The order of the low levels of He₂H³⁺ (line, R = 2.5 bohr)

Two electrons move in the continuum around fixed nuclei: He(1), H and He(2) lie on a line in that order, with spacing R, where R = 2.5. In atomic units Ĥ = h₁ + h₂ + 1/r₁₂, with h = −∇²/2 − 2/r_He(1) − 1/r_H − 2/r_He(2). Energies omit the nuclear repulsion, 2·2/2.5 + 4/5 = 2.4. The point group is D∞h, of whose rotations about the z axis only multiples of 45° are used to sort the states. Levels are numbered 1¹Σg⁺, 2¹Σg⁺, … in each sector. How much of their order can be proved?

Bounds are rounded outwards (lower ones down, upper ones up). Gaps come from the printed numbers.

The states of h below −0.59 are counted by the eigenvalues above 1 of its Birman–Schwinger kernel. Expanding that in 1950 Sturmians, with a bound on the rest, shows that eigenvalue number 28 is at most 0.984, so there are only 27: 6×σg + 5×σu + 3×πu + 2×πg + δg + δu + φu. Gaussian orbitals |i⟩ approximate those, and 2×πu + 2×σg + πg + 2×σu more allow for correlation. Bounds on their residuals prove h ≥ Σ eᵢ|i⟩⟨i| − 0.59(1 − P), where P projects on all 37. These are the main ones used below, with their radius about the centre of charge, their mean inverse distance from each kind of centre (which shows where they sit) and their e:

orbital | √⟨r²⟩ | ⟨1/r_He(1)⟩ | ⟨1/r_H⟩ | e
1σg | 2.55 | 1.08 | 0.43 | −2.8173
1σu | 2.58 | 1.10 | 0.41 | −2.8069
2σg | 1.49 | 0.46 | 1.16 | −1.9756
1πu | 2.63 | 0.37 | 0.47 | −1.3515
2σu | 2.4 | 0.50 | 0.55 | −1.2305
1πg | 3.1 | 0.40 | 0.36 | −1.1839
3σg | 3.6 | 0.34 | 0.38 | −1.1289

Without repulsion a configuration has its bare energy, the sum of its e. A state with an electron outside P is only known to lie above −2.8173 − 0.59 = −3.4073, a ceiling on every bound from these orbitals. Bazley's projection restores part of the repulsion: by Cauchy–Schwarz, 1/r₁₂ is at least the operator that is (Q r₁₂ Q)⁻¹ on a set Q of configurations and 0 elsewhere, so that replacement lowers every level. Here Q holds all 1369 products, and the true Ĥ in the same space gives upper bounds (33 s). Each gap is relative to the level's distance below the one-electron ion at −2.817.

level | leading configuration (uncertified) | its bare energy | lower | upper | gap
1¹Σg⁺ | (1σg)² 51% | −2.8173 − 2.8173 = −5.6346 | −5.417 | −5.415 | 0.077%
1³Σu⁺ | 1σg 1σu over 99% | −2.8173 − 2.8069 = −5.6242 | −5.417 | −5.415 | 0.077%
1¹Σu⁺ | 1σg 1σu 71% | −2.8173 − 2.8069 = −5.6242 | −4.661 | −4.598 | 3.5%
2¹Σg⁺ | (1σg)² 36% | −2.8173 − 2.8173 = −5.6346 | −4.660 | −4.597 | 3.5%
1³Σg⁺ | 1σg 2σg 98% | −2.8173 − 1.9756 = −4.7929 | −4.419 | −4.412 | 0.44%
2³Σu⁺ | 1σu 2σg 98% | −2.8069 − 1.9756 = −4.7825 | −4.407 | −4.400 | 0.44%
2¹Σu⁺ | 1σu 2σg 69% | −2.8069 − 1.9756 = −4.7825 | −4.336 | −4.292 | 3.0%
3¹Σg⁺ | 1σg 2σg 69% | −2.8173 − 1.9756 = −4.7929 | −4.335 | −4.291 | 3.0%
1³Πu | 1σg 1πu 79% | −2.8173 − 1.3515 = −4.1688 | −3.887 | −3.884 | 0.28%
1¹Πu | 1σg 1πu 76% | −2.8173 − 1.3515 = −4.1688 | −3.881 | −3.877 | 0.38%
1¹Πg | 1σu 1πu 74% | −2.8069 − 1.3515 = −4.1584 | −3.880 | −3.877 | 0.28%
1³Πg | 1σu 1πu 77% | −2.8069 − 1.3515 = −4.1584 | −3.878 | −3.875 | 0.28%
2³Σg⁺ | 1σg 3σg 59% | −2.8173 − 1.1289 = −3.9462 | −3.732 | −3.730 | 0.22%
4¹Σg⁺ | 1σg 3σg 58% | −2.8173 − 1.1289 = −3.9462 | −3.730 | −3.727 | 0.33%
3¹Σu⁺ | 1σu 3σg 54% | −2.8069 − 1.1289 = −3.9358 | −3.729 | −3.726 | 0.33%
3³Σu⁺ | 1σu 3σg 54% | −2.8069 − 1.1289 = −3.9358 | −3.728 | −3.725 | 0.33%
4³Σu⁺ | 1σg 2σu 82% | −2.8173 − 1.2305 = −4.0478 | −3.691 | −3.677 | 1.6%
3³Σg⁺ | 1σu 2σu 81% | −2.8069 − 1.2305 = −4.0374 | −3.685 | −3.671 | 1.6%
4¹Σu⁺ | 1σg 2σu 58% | −2.8173 − 1.2305 = −4.0478 | −3.656 | −3.628 | 3.5%
5¹Σg⁺ | 1σu 2σu 54% | −2.8069 − 1.2305 = −4.0374 | −3.651 | −3.625 | 3.2%
2³Πg | 1σg 1πg 64% | −2.8173 − 1.1839 = −4.0012 | −3.642 | −3.632 | 1.2%
2³Πu | 1σu 1πg 65% | −2.8069 − 1.1839 = −3.9908 | −3.637 | −3.627 | 1.2%

The same calculation puts every other level at −3.622 or above, so exactly 9·1 + 2·2 + 7·3 + 4·6 = 58 states lie lower, counting each level's spin and spatial degeneracy. The proved order is {1¹Σg⁺, 1³Σu⁺} < {1¹Σu⁺, 2¹Σg⁺} < 1³Σg⁺ < 2³Σu⁺ < {2¹Σu⁺, 3¹Σg⁺} < 1³Πu < {1¹Πu, 1¹Πg, 1³Πg} < {2³Σg⁺, 4¹Σg⁺, 3¹Σu⁺, 3³Σu⁺} < {4³Σu⁺, 3³Σg⁺} < {4¹Σu⁺, 5¹Σg⁺, 2³Πg, 2³Πu}, with chains of overlapping enclosures in braces. Within braces, 2³Σg⁺ lies below 3¹Σu⁺ and 3³Σu⁺. Repulsion puts 3³Σu⁺ below 4¹Σu⁺, although 1σu 3σg starts 0.1120 above 1σg 2σu.

Separate Temple–Lehmann bounds with correlated Gaussians narrow 1¹Σg⁺ to [−5.41546943, −5.41546287], 1³Σu⁺ to [−5.41533426, −5.41533065], 1¹Σu⁺ to [−4.6053689, −4.6053158], 2¹Σg⁺ to [−4.603884, −4.603861] and 3¹Σg⁺ to [−4.298259, −4.298208]. That sharpens the order to 1¹Σg⁺ < 1³Σu⁺ < 1¹Σu⁺ < 2¹Σg⁺ < 1³Σg⁺ < 2³Σu⁺ < {2¹Σu⁺, 3¹Σg⁺} < 1³Πu < {1¹Πu, 1¹Πg, 1³Πg} < {2³Σg⁺, 4¹Σg⁺, 3¹Σu⁺, 3³Σu⁺} < {4³Σu⁺, 3³Σg⁺} < {4¹Σu⁺, 5¹Σg⁺, 2³Πg, 2³Πu}. Within braces, 2³Σg⁺ lies below 3¹Σu⁺ and 3³Σu⁺.

Where one configuration makes up at least half of both a triplet and a singlet of the same symmetry, the best of these enclosures test Hund's rule. The means are those of the pure configuration in each spin:

configuration | levels | ⟨r₁₂⟩ | ⟨1/r₁₂⟩ | singlet − triplet | lower level
1σg 1σu | 1³Σu⁺, 1¹Σu⁺ | 4.92, 1.12 | 0.209, 1.23 | [0.80996175, 0.81001846] | triplet
1σg 2σg | 1³Σg⁺, 3¹Σg⁺ | 2.83, 2.73 | 0.396, 0.480 | [0.113741, 0.120792] | triplet
1σu 2σg | 2³Σu⁺, 2¹Σu⁺ | 2.88, 2.73 | 0.397, 0.462 | [0.064, 0.115] | triplet
1σg 1πu | 1³Πu, 1¹Πu | 3.45, 3.35 | 0.352, 0.386 | [0.003, 0.010] | triplet
1σu 1πu | 1³Πg, 1¹Πg | 3.43, 3.40 | 0.353, 0.380 | [−0.005, 0.001] | undecided
1σg 3σg | 2³Σg⁺, 4¹Σg⁺ | 4.11, 4.08 | 0.298, 0.331 | [0.000, 0.005] | undecided
1σu 3σg | 3³Σu⁺, 3¹Σu⁺ | 4.12, 4.10 | 0.299, 0.329 | [−0.004, 0.002] | undecided
1σg 2σu | 4³Σu⁺, 4¹Σu⁺ | 3.21, 3.10 | 0.412, 0.503 | [0.021, 0.063] | triplet
1σu 2σu | 3³Σg⁺, 5¹Σg⁺ | 3.23, 3.12 | 0.408, 0.503 | [0.020, 0.060] | triplet